A three-state model of the π population of C5 in nitrosobenzene, bounded by hand

Nitrosobenzene, C₆H₅NO, has the SMILES O=Nc1ccccc1, whose order numbers its heavy atoms. It is held planar, with these (y, z) in Å: O1 (0.37, 3.23), N2 (−0.58, 2.47), C3 (−0.24, 1.07), C4 (1.08, 0.59), C5 (1.29, −0.79), C6 (0.21, −1.67), C7 (−1.10, −1.19), C8 (−1.33, 0.19). Hydrogens lie on the outer bisectors, with C–H = 1.09 Å. Take the Coulomb Hamiltonian Ĥ of 6 of its 8 valence π electrons (50 electrons in all are frozen) in 7 orbitals: π₂² π₃² π₄² of Hartree–Fock (RHF) in cc-pVDZ, and the 4 virtual π combinations closest to the STO-3G space. A is the π population of C5, the number of electrons in its atomic orbital. Atomic orbitals are the valence STO-3G functions, projected on all valence π orbitals, inactive ones included, and Löwdin-orthogonalized.

Keep only the RHF determinant Φ and the normalized parts π₄² → π₆² of ĤΦ and π₃ → π₆ of AΦ. In that order, rounding defines a finite model. With rows separated by semicolons, the energy above Φ's, in 0.01 Eh, is
H = [0, 7, 0; 7, 72, 0; 0, 0, 40],
and A = 1.0082 + 0.01B, with
B = [0, 0, 38; 0, 42, 0; 38, 0, −3].
Enclose ⟨B⟩ in the lowest eigenvector ψ of H, whose eigenvalue is E₀. Bounds are rounded outwards.

The bounds on s² and 2sΔ, and the second proof's energy U, are rounded up before they are used. Widths and the percentage come from the printed numbers.

Without its first row and column, H has Gershgorin discs that start at 72 and 40. By interlacing, its second eigenvalue is at least β = 40. The discs of B give −41 ≤ B ≤ 42. A trial vector with mean energy U and variance σ² is within an angle of ψ whose sine s obeys s² ≤ σ²/(σ² + (β − U)²). If B has mean b and variance Δ² in it, splitting ψ along and across it gives b − 2sΔ − s²(b + 41) ≤ ⟨B⟩ ≤ b + 2sΔ + s²(42 − b).

Φ itself has U = b = 0, σ² = 7² = 49 and Δ² = 38² = 1444. So s² ≤ 49/(49 + 40²) ≈ 0.0298, 2sΔ ≤ 13.2, and ⟨B⟩ lies in [−15, 15].

First-order perturbation theory gives (1, −7/72, 0/40), and 20 times that rounds to v = (20, −2, 0). Then v·v = 404, Hv = (−14, −4, 0) and Bv = (0, −84, 760), so U = −272/404 ≈ −0.6732673, σ² = 212/404 − U² ≈ 0.071464, b = 168/404 ≈ 0.416 and Δ² = 584656/404 − b² ≈ 1447. So s² ≤ 0.071464/(0.071464 + 40.673²) ≈ 4.32×10⁻⁵, 2sΔ ≤ 0.501, and ⟨B⟩ lies in [−0.1, 1.0].

Correcting each entry but the first by its residual over H_ii − U gives (20, −2 + 5.3/72.7, 0/40.7), and 25 times that rounds to v = (500, −48, 0). Then v·v = 252304, Hv = (−336, 44, 0) and Bv = (0, −2016, 19000), so U = −170112/252304 ≈ −0.674234257, σ² = 114832/252304 − U² ≈ 0.00054166, b = 96768/252304 ≈ 0.384 and Δ² = 365064256/252304 − b² ≈ 1447. So s² ≤ 0.00054166/(0.00054166 + 40.674²) ≈ 3.28×10⁻⁷, 2sΔ ≤ 0.0436, and ⟨B⟩ lies in [0.339, 0.428].

A second proof needs no gap. If H + λB − L is positive, its mean in ψ gives λ⟨B⟩ ≥ L − E₀ ≥ L − U, with U = −0.67423 from the last v. Each L is just under the lowest eigenvalue of H + λB, found numerically, at the best of 12 round λ of each sign. For λ = 0.001 and L = −0.6739 that matrix is [0.6739, 7, 0.038; 7, 72.7159, 0; 0.038, 0, 40.6709]. Eliminating from the last row up, exactly but shown rounded, leaves [0.673864, 7; 7, 72.7159], and finally 0.673864 − 7²/72.7159 ≈ 9×10⁻⁶. All pivots are positive, so ⟨B⟩ ≥ (−0.6739 + 0.67423)/0.001 = 0.33.

For λ = −0.001 and L = −0.67467 that matrix is [0.67467, 7, −0.038; 7, 72.63267, 0; −0.038, 0, 40.67767]. Eliminating from the last row up, exactly but shown rounded, leaves [0.674635, 7; 7, 72.63267], and finally 0.674635 − 7²/72.63267 ≈ 7×10⁻⁶. All pivots are positive, so ⟨B⟩ ≤ (−0.67467 + 0.67423)/(−0.001) = 0.44.

The first proof's best interval is 1.2 times narrower than the second's. Together they put ⟨B⟩ in [0.339, 0.428], and this model's ⟨A⟩ in [1.01159, 1.01248]. Diagonalization (uncertified) gives E₀ = −0.67424, a second eigenvalue of 40.0 against β = 40, and ⟨B⟩ = 0.386, of whose size the width is 23%. With all ¹A′ states of these orbitals, ⟨A⟩ would be 0.999; the bounds cover neither the truncation nor the rounding.